Quantum bond vibrations in a C₁₈H₁₂ skeleton with two five-membered rings and two seven-membered rings

In a Su–Schrieffer–Heeger model without Coulomb terms, 18 π electrons in all, each of spin ½, move on 18 carbon atoms, bonded along 1–2–3–4–5–1, 3–8–9–10–11–12–13–14–15–16–17–18–12, 4–6–7–8, 7–13. The one-electron matrix h has −t on each of the 21 bonds, and each t is the coordinate of its own untruncated oscillator, with the potential (t − 1)²/κ and the quantum ω. In units of an unstrained bond's hopping, κ = 0.4 and ω = 0.1. Enclose the ground energy E, counted from the free oscillators' zero-point energy.

Bounds are rounded outwards (lower ones down, upper ones up), and both terms of a bond's energy are rounded so as to lower it. The tables' gaps come from the printed numbers.

At t = 1, det(x + h) = x¹⁸ − 21x¹⁶ + 180x¹⁴ − 4x¹³ − 816x¹² + 48x¹¹ + 2115x¹⁰ − 210x⁹ − 3151x⁸ + 412x⁷ + 2565x⁶ − 352x⁵ − 1013x⁴ + 104x³ + 154x² − 6x − 5. The occupied Hückel levels are −2.521, −2.158, −1.710, −1.560, −1.376, −1.157, −0.950, −0.548, −0.221, which give −24.402. A Lewis structure that doubles 1–5, 2–3, 4–6, 7–13, 8–9, 10–11, 12–18, 14–15, 16–17, at t = 1.4, gives E ≤ −9·2.4 = −21.6.

At any geometry the electrons' energy is at least −tr|X|, with X = h − μ, and tr|X| ≤ tr(A + XA⁻¹X)/2 for every matrix A > 0. That is quadratic in the t's, so H lies above a set of softened harmonic oscillators. For μ = 0 and a diagonal A, each atom adds −A/2. A bond gains −ct², with c the mean of 1/A on its two atoms, and its ground energy is −c/(1 − κc) + (ω/2)(√(1 − κc) − 1).
A = 1.9, as in McClelland's bound, gives E ≥ −18·0.95 − 21(0.6667 + 0.0056) = −31.2183. Better, take A = 1.8 on the twelve atoms with two bonds and 2.2 on the six atoms with three bonds:
eight bonds of type 2–2: c = 5/9, 1 − κc = 7/9, energy −0.7143 − 0.006
eight bonds of type 2–3: c = 50/99, 1 − κc = 79/99, energy −0.633 − 0.0054
five bonds of type 3–3: c = 5/11, 1 − κc = 9/11, energy −0.5556 − 0.0048
So E ≥ −(12·1.8 + 6·2.2)/2 − 8·0.7203 − 8·0.6384 − 5·0.5604 = −31.0716.

From above, relaxing the bonds to t = 1 + κp, with p the bond order, moves the levels to −3.06, −2.66, −2.14, −1.94, −1.70, −1.45, −1.16, −0.67, −0.32, at an elastic cost of 2.913. From the unrounded levels, that determinant gives E ≤ −27.305, and mixing in states with one phonon and one electron–hole pair gives E ≤ −27.354 (30 ms). The unrounded levels' HOMO–LUMO gap goes from 0.415 to 0.595. The tables give upper minus lower bound relative to the upper bound's gain over Hückel, here 2.952. The choice A = |X|, with μ at the Fermi level, makes the inequality exact at one geometry. At the relaxed one its diagonal is 1.64, 1.54, 1.87, 1.91, 1.53, 1.50, 1.88, 1.86, 1.56, 1.63, 1.56, 1.90, 1.87, 1.56, 1.63, 1.59, 1.63, 1.55. The first two rows are worked above, and each later bound is a separate certificate with a full matrix A.
A | E ≥ | gap
a number | −31.2183 | 131%
by number of bonds | −31.0716 | 126%
|X| with every t ≈ 1.23 | −27.603 | 8.4%
|X| at the relaxed geometry | −27.539 | 6.3%
optimized (20 ms) | −27.531 | 6.0%

At the relaxed geometry the comparison potential touches the true one and is convex, so for classical nuclei that geometry is the global minimum (to 10⁻⁶ in energy). The optimized A leaves frequencies of 0.67 to 0.90 times ω. Against the determinant it loses 0.226, 3.1% of that in the potential's minimum and 96.9% in zero-point energy, while the phonon admixture gains 0.049. Uncertified:
bonds | Hückel p | relaxed t | mean t in the lower bound
1–2, 1–5 | 0.65 | 1.26 | 1.26
2–3, 12–18, 13–14 | 0.58 | 1.23 | 1.23
3–4 | 0.51 | 1.21 | 1.20
3–8, 7–13 | 0.47 | 1.18 | 1.18
4–5 | 0.57 | 1.23 | 1.22
4–6, 11–12 | 0.51 | 1.19 | 1.20
6–7 | 0.68 | 1.29 | 1.27
7–8 | 0.40 | 1.15 | 1.15
8–9 | 0.67 | 1.28 | 1.27
9–10 | 0.57 | 1.22 | 1.22
10–11 | 0.72 | 1.30 | 1.29
12–13 | 0.50 | 1.20 | 1.20
14–15 | 0.66 | 1.27 | 1.26
15–16 | 0.63 | 1.25 | 1.25
16–17 | 0.64 | 1.26 | 1.25
17–18 | 0.66 | 1.26 | 1.26

one change | range of relaxed t | E ≥, relaxed A | E ≥, optimized A | E ≤ | gap
ω = 0.03 | as above | −27.376 | −27.375 | −27.321 | 1.8%
ω = 0.3 | as above | −28.005 | −27.946 | −27.436 | 17%
ω = 0.5 | as above | −28.471 | −28.330 | −27.504 | 27%
ω = 1 | as above | −29.635 | −29.205 | −27.636 | 49%
κ = 0.1 | 1.04 to 1.07 | −25.191 | −25.190 | −25.140 | 6.8%
κ = 0.2 | 1.08 to 1.15 | −25.976 | −25.973 | −25.879 | 6.4%
κ = 0.3 | 1.11 to 1.22 | −26.758 | −26.753 | −26.616 | 6.2%
κ = 1.2 | 1.37 to 1.99 | unstable | −33.743 | −33.282 | 5.2%
κ = 1.5 | 1.43 to 2.28 | unstable | −36.113 | −35.525 | 5.3%